Delsarte–Yudin and Cohn–Woo three-point bounds for 47 particles on the sphere S¹⁵ with the image-screened repulsion 1/r − 1/√(r² + 2.25)

N = 47 classical particles lie on the unit sphere in ℝ¹⁶, and r is the chord between two. The energy E sums 1/r − 1/√(r² + 2.25) over all 1081 pairs, and E₀ is its minimum.

Bounds are rounded outwards (lower ones down, upper ones up). The percentages that pairs and triples leave or close come from the printed bounds.

Write 1/r − 1/√(r² + 2.25) as f(t), with t = x·y = 1 − r²/2. The zonal polynomials of S¹⁵ are P₁ = t, P₂ = (16t² − 1)/15, P₃ = (6t³ − t)/5, P₄ = (120t⁴ − 36t² + 1)/85, … By the addition theorem, each structure factor S_k = 1 + (2/47) Σ_pairs P_k(t) is a sum of squares. For h = Σ c_k P_k,
E = 1104.5 c₀ − 23.5 h(1) + Σ_pairs (f − h) + 23.5 Σ_(k≥1) c_k S_k,
so E₀ ≥ 1104.5 c₀ − 23.5 h(1) if h ≤ f and c₁, c₂, … ≥ 0.

Where should h touch f? The uniform moments are ⟨t^j⟩ = 0, 1/16, 0, 1/96, … If S₁ to S_m vanished, a particle's 46 partners would have Σ t^j = 47⟨t^j⟩ − 1 = −1, 31/16, −1, −49/96, … up to j = m. Rule m, the Gauss or Radau quadrature for these sums, puts w partners at each root t of a polynomial. As f's derivatives are nonnegative, its Hermite interpolant there is an h ≤ f. Each has c_k ≥ 0, and proves E₀ ≥ 23.5 Σ w f. The last column is the rule's own 1 + Σ w P_(m+1)(t), which no real configuration can make negative. All entries are calculated from the unrounded t and w.
m | polynomial | t (w) | f(t) | lower bound | S_(m+1)
1 | 46t + 1 | −0.022 (46) | 0.2169 | 234.50 | −2.0
2 | (t + 1)(48t − 1) | −1 (1.92), 0.021 (44.08) | 0.1000, 0.2271 | 239.78 | −1.1
3 | 32t² + 16t − 1 | −0.556 (5.85), 0.056 (40.15) | 0.1350, 0.2362 | 241.444 | 1.5
At m = 4, the rule has a root outside (−1, 1). Rule 3 has S₅ = 1.2, S₆ = 0.83, S₇ = 0.98, S₈ = 1.0, S₉ = 1.0, and nothing negative up to k = 16, so by duality those degrees add nothing.

For an explicit h of degree 3, round the nodes to −0.55, −0.55, 0.05, 0.05 (doubled where h is tangent). Calculated unrounded and shown to 6 decimals, f's divided differences are
order 0: 0.135624, 0.135624, 0.234596, 0.234596
order 1: 0.102403, 0.164952, 0.263545
order 2: 0.104249, 0.164321
order 3: 0.10012
h = 0.135624 + 0.102403(t + 0.55) + 0.104249(t + 0.55)² + 0.10012(t + 0.55)²(t − 0.05)
= 0.221967 + 0.241857t + 0.209375t² + 0.10012t³
= 0.235053 + 0.258543 P₁ + 0.196289 P₂ + 0.083433 P₃.
Here f − h = (t + 0.55)²(t − 0.05)² f⁽⁴⁾(ξ)/24 ≥ 0, h(1) = 0.773318 and E₀ ≥ 241.44.

Could real particles follow rule 3? Call its shells A, B. The polynomials ℓ_a = Σ ℓ_ak P_k that are 1 on shell a and 0 on the others are 0.0918 − 1.633 P₁, 0.9082 + 1.633 P₁. Sums of their products would be uniform averages, so a pair in shell c, at t, would carry 47 Σ ℓ_ak ℓ_bk P_k(t)/n_k − ℓ_a(1)δ_bc − ℓ_b(1)δ_ac triangles with the other sides a and b, where n_k = 1, 16 counts harmonics. The table uses the unrounded t and ℓ.
ab on c | Gram determinant | count
AA on A | −0.272 | −0.879
AB on A | 0.413 | 5.732
BB on A | 0.681 | 34.414
AA on B | 0.413 | 0.836
AB on B | 0.681 | 5.018
BB on B | 0.991 | 34.129
The count is negative for AA on A. About one particle, each of its B partners would see others at azimuthal cosines −0.561 (×5.018), 0.053 (×34.129), so (from the unrounded values) their structure factors on S¹⁴ would start 0, 0, 0.14, 1.48, 1.18, 0.83.

For three distinct particles x, y, z let u = x·y, v = x·z, p = y·z − uv and q = (1 − u²)(1 − v²). The zonal polynomials of the azimuths about x become Q₀ = 1, Q₁ = p, Q₂ = (15p² − q)/14, Q₃ = (17p³ − 3pq)/14, Q₄ = (323p⁴ − 102p²q + 3q²)/224, Q₅ = (399p⁵ − 190p³q + 15pq²)/224, … Averaged over triples, M_k[i, j] = 45⟨u^i v^j Q_k⟩ + ⟨u^(i+j) (1 − u²)^k⟩ is positive semidefinite, by the same addition theorem, and the Gram determinant requires q ≥ p². A semidefinite program adds this up to total degree D, and interval arithmetic verifies its bound.
D | moments | nearest shells t (w) with w > 0.06, uncertified | lower bound | seconds
6 | 22 | −1 (0.1), −0.54 (5.7), 0.01 (13.9), 0.08 (26.3) | 241.501 | 0.1
8 | 40 | −0.66 (3), −0.3 (4.8), 0.06 (38), 0.46 (0.2) | 241.736 | 0.7
10 | 66 | −1 (0.1), −0.67 (2.9), −0.31 (2), −0.02 (27), 0.15 (14) | 241.828 | 1.4
12 | 101 | …, −0.91 (0.1), −0.63 (3.6), −0.32 (0.4), −0.002 (33.7), 0.2 (8.1) | 241.863 | 4.5
14 | 146 | −1 (0.1), −0.63 (3.8), 0 (34.9), 0.21 (7.2) | 241.866 | 5.8
16 | 203 | −1 (0.1), −0.63 (3.8), 0 (34.9), 0.21 (7.2) | no gain | 11

The best of 1000 numerical descents has, numerically, 5 kinds of site (24 + 12 + 6 + 3 + 2), with t from −0.803 to 0.304. Its verified energy gives 241.866 ≤ E₀ ≤ 241.999. Random positions average 257.96, so the correlation energy (the amount that the upper bound saves) is 15.96. Pairs alone leave 3.5% of the correlation energy. Triples close 10.3% of that at D = 6, 52.6% at D = 8, 69.2% at D = 10, 75.5% at D = 12, 76.0% at D = 14 and 76.0% at D = 16, leaving 0.83%.

At D = 8 the gain over pairs (uncertified) falls to 46% without M₀, 20% without M₁ and 57% without M₂. It stays above 95% without any one of q ≥ p², M₃ and M₄. At D = 14, S₁ to S₅ are 0, 0.0045, 0.0079, 1.7, 0.88 in the relaxed optimum (where 0 means under 10⁻⁴) and 7.6×10⁻¹⁰, 0.0016, 0.034, 1.8, 0.80 in the trial. On the trial, the certificate's slack comes from penalized triangles (69%), M₁ (12%), M₂ (10%), pairs off the contacts (6%) and smaller terms (3%). No pair's slack can exceed the gap, so interval bounds on it show that a ground state has every r ≥ 0.36.